Handy–Bessis bounds for the potential −0.5/r − 0.1r + 0.5r⁴ (three dimensions, ℓ = 3)

A particle in three dimensions has H = p² + V(r), with V = −0.5/r − 0.1r + 0.5r⁴ and ħ = 2m = 1. Its angular momentum is ℓ = 3. Bound the lowest level of this sector, E₀.

Bounds, including derived ones, are rounded outwards (lower ones down, upper ones up). Widths and widening factors come from the printed numbers.

The reduced radial function u obeys −u″ + Uu = Eu, with U = 12r⁻² − 0.5r⁻¹ − 0.1r + 0.5r⁴, and vanishes at the origin like r⁴. The lowest state has no node, so μₜ = ∫rᵗ Gu dr, with G = r⁴, are the moments of a positive measure. For a test function Gh, (H − E)Gh = GR with
  R = −h″ − 8r⁻¹h′ + (0.5r⁴ − 0.1r − 0.5r⁻¹ − E)h.
At E = E₀, ∫GRu dr = 0. Taking h = rᵗ gives
  0.5μₜ₊₄ − 0.1μₜ₊₁ − Eμₜ − 0.5μₜ₋₁ − t(t + 7)μₜ₋₂ = 0
With μ₀ = 1, in terms of E, μ₁, μ₋₁, μ₂ and μ₃,
  μ₄ = 2E + 0.2μ₁ + μ₋₁
  μ₅ = 1 + 2Eμ₁ + 16μ₋₁ + 0.2μ₂
  μ₆ = 36 + μ₁ + 2Eμ₂ + 0.2μ₃
  μ₇ = 0.4E + 60.04μ₁ + 0.2μ₋₁ + μ₂ + 2Eμ₃

Their Hankel matrix must be positive, also when weighted by r⁻¹. For instance,
  μ₂μ₄ − μ₃² = 2Eμ₂ + 0.2μ₁μ₂ + μ₂μ₋₁ − μ₃² ≥ 0
  μ₃μ₅ − μ₄² = −4E² − 0.8Eμ₁ + μ₃ − 4Eμ₋₁ − 0.04μ₁² + 2Eμ₁μ₃ − 0.4μ₁μ₋₁ + 0.2μ₂μ₃ + 16μ₃μ₋₁ − μ₋₁² ≥ 0
Where that fails, some h has R > 0, which the integral above forbids at E₀. At E = 10.5,
  h = r⁴ − 12r³ + 54r² − 108r + 81.2
  h′ = 4r³ − 36r² + 108r − 108
  h″ = 12r² − 72r + 108
  R = 0.5r⁸ − 6r⁷ + 27r⁶ − 54.1r⁵ + 31.3r⁴ + 120.1r³ − 594.2r² + 1458.88r − 1770.6 + 823.4r⁻¹
R is positive for r > 0, with minimum 0.21 at r ≈ 2.25. As h > 0 too, the local energy E + R/h exceeds E, and E₀ > 10.5 (Barta).
At E = 11.5,
  h = r⁶ − 15r⁵ + 90.2r⁴ − 272.2r³ + 413.6r² − 256.54r + 6.53
  h′ = 6r⁵ − 75r⁴ + 360.8r³ − 816.6r² + 827.2r − 256.54
  h″ = 30r⁴ − 300r³ + 1082.4r² − 1633.2r + 827.2
  R = 0.5r¹⁰ − 7.5r⁹ + 45.1r⁸ − 136.2r⁷ + 196.8r⁶ + 34.71r⁵ − 1077.315r⁴ + 3943.84r³ − 8563.446r² + 10908.757r − 7391.625 + 2049.055r⁻¹
R is positive for r > 0, with minimum 0.045 at r ≈ 1.84. Here h changes sign at r ≈ 0.0266 and 2.72. Kept only where h < 0, so that hR < 0, the test function is a trial state of energy below E, so E₀ < 11.5.
The table has the best bounds found as more moments are used, each with an exactly checked h. Diagonalization guides the search for E. The interval's width is relative to the first excitation energy in this sector, E₁ − E₀ ≈ 8.35.

moments up to | matrix size | E₀ | width | seconds
r⁴ | 3 | none | — | 0.01
r⁶ | 4 | ≥ 8.7 | — | 0.03
r⁸ | 5 | [10.7, 16.6] | 0.71 | 0.04
r¹⁰ | 6 | [10.96, 11.46] | 0.060 | 0.05
r¹² | 7 | [11.331, 11.46] | 0.015 | 0.06
r¹⁴ | 8 | [11.333, 11.357] | 0.0029 | 0.07
r¹⁶ | 9 | [11.3501, 11.3546] | 5.4×10⁻⁴ | 0.09
r²⁰ | 11 | [11.35140, 11.35156] | 1.9×10⁻⁵ | 0.1
r²⁴ | 13 | [11.3514688, 11.3514733] | 5.4×10⁻⁷ | 0.2
r²⁸ | 15 | [11.35147127, 11.35147141] | 1.7×10⁻⁸ | 0.3

With moments up to r¹⁰: leaving out the matrix weighted by r⁻¹ widens the interval to [5.7, 22.7], by a factor of 34. Any positive factor may multiply both the measure and the test function, which changes the recursion. With moments up to r¹⁰, and factors scaled to the diagonalized state's size:

factor | E₀ | width
exp(−r) | [11.26, 11.72] | 0.055
exp(−3r) | [11.16, 11.48] | 0.038
exp(−7r) | [11.06, 12.8] | 0.21
exp(−0.4r²) | [11.332, 11.41] | 0.0093
exp(−r²) | [11.3466, 11.368] | 0.0026
exp(−2r²) | [−14.3, 12.4] | 3.2

With the factor exp(−r²),
  R = −h″ + (4r − 8r⁻¹)h′ + (0.5r⁴ − 4r² − 0.1r + 18 − 0.5r⁻¹ − E)h
  0.5μₜ₊₄ − 4μₜ₊₂ − 0.1μₜ₊₁ + [2(2t + 9) − E]μₜ − 0.5μₜ₋₁ − t(t + 7)μₜ₋₂ = 0
At E = 11.15,
  h = r⁴ − 10r³ + 35r² − 30r + 33
  h′ = 4r³ − 30r² + 70r − 30
  h″ = 12r² − 60r + 70
  R = 0.5r⁸ − 5r⁷ + 13.5r⁶ + 24.9r⁵ − 99.65r⁴ − 72.5r³ + 351.75r² − 46.3r − 388.95 + 223.5r⁻¹
R is positive for r > 0, with minimum 0.90 at r ≈ 1.74. Also h > 0, so E₀ > 11.15.
At E = 11.37,
  h = r⁴ − 4r³ + 4.38r² − 4.2r − 3.88
  h′ = 4r³ − 12r² + 8.76r − 4.2
  h″ = 12r² − 24r + 8.76
  R = 0.5r⁸ − 2r⁷ − 1.81r⁶ + 13.8r⁵ + 3.57r⁴ − 58.658r³ + 38.0194r² + 73.552r − 102.4644 + 35.54r⁻¹
R is positive for r > 0, with minimum 0.016 at r ≈ 1.56. Here h changes sign at r ≈ 3.16, so E₀ < 11.37.

moments up to | E₀ with this factor | width | seconds
r⁴ | none | — | 0.02
r⁶ | [11.01, 12.5] | 0.18 | 0.03
r⁸ | [11.20, 11.368] | 0.020 | 0.04
r¹⁰ | [11.3466, 11.368] | 0.0026 | 0.05
r¹² | [11.3504, 11.3529] | 3.0×10⁻⁴ | 0.06
r¹⁴ | [11.35123, 11.351519] | 3.5×10⁻⁵ | 0.07
r¹⁶ | [11.3514681, 11.351501] | 3.9×10⁻⁶ | 0.09
r²⁰ | [11.35147112, 11.35147153] | 4.9×10⁻⁸ | 0.1

Together, these bounds put E₀ in [11.35147127, 11.35147141].

Perturbation theory about the Coulomb potential −24/r, whose lowest state is r⁴ exp(−3r), multiplies that state by 1 + h₁ + h₂ + …, with
  h₁ = (6345r − 532r² − 220r³ − 90r⁴ − 36r⁵)/2160
  h₂ = (358632925r² − 54137744r³ − 16906824r⁴ − 4954140r⁵ − 1326600r⁶ + 1089936r⁷ + 296460r⁸ + 69120r⁹ + 11664r¹⁰)/83980800
Its partial sums, of the terms as rounded, compare with the best bounds on E₀ as follows.

order | energy term | sum | (sum − nearer bound)/(E₁ − E₀)
0 and 1 | 1567/120 ≈ 13.06 | 13.06 | 0.20
2 | ≈ −7.84 | 5.22 | −0.73
3 | ≈ 105.06 | 110.28 | 12

Let E* be the lowest level for ℓ = 4. With test functions r⁵ exp(−r²) h,
  R = −h″ + (4r − 10r⁻¹)h′ + (0.5r⁴ − 4r² − 0.1r + 22 − 0.5r⁻¹ − E)h
  0.5μₜ₊₄ − 4μₜ₊₂ − 0.1μₜ₊₁ + [2(2t + 11) − E]μₜ − 0.5μₜ₋₁ − t(t + 9)μₜ₋₂ = 0
  μ₄ = −44 + 2E + 0.2μ₁ + μ₋₁ + 8μ₂
  μ₅ = 1 − 52μ₁ + 2Eμ₁ + 20μ₋₁ + 0.2μ₂ + 8μ₃
  μ₆ = −308 + 16E + 2.6μ₁ + 8μ₋₁ + 4μ₂ + 2Eμ₂ + 0.2μ₃
At E = 14.65,
  h = r⁴ − 10r³ + 31r² − 30r + 24.4
  h′ = 4r³ − 30r² + 62r − 30
  h″ = 12r² − 60r + 62
  R = 0.5r⁸ − 5r⁷ + 11.5r⁶ + 24.9r⁵ − 87.45r⁴ − 77.1r³ + 334.25r² + 1.56r − 487.66 + 287.8r⁻¹
R is positive for r > 0, with minimum 0.49 at r ≈ 1.90. Also h > 0, so E* > 14.65.
At E = 14.88,
  h = r⁴ − 3.3r³ + 2r² − 2.3r − 6.9
  h′ = 4r³ − 9.9r² + 4r − 2.3
  h″ = 12r² − 19.8r + 4
  R = 0.5r⁸ − 1.65r⁷ − 3r⁶ + 11.95r⁵ + 12r⁴ − 54.596r³ + 7.72r² + 92.914r − 91.978 + 26.45r⁻¹
R is positive for r > 0, with minimum 0.072 at r ≈ 1.45. Here h changes sign at r ≈ 3.12, so E* < 14.88.
Moments up to r²⁰ put E* in [14.84188095, 14.84188138], and E* − E₀ in [3.49040954, 3.49041011].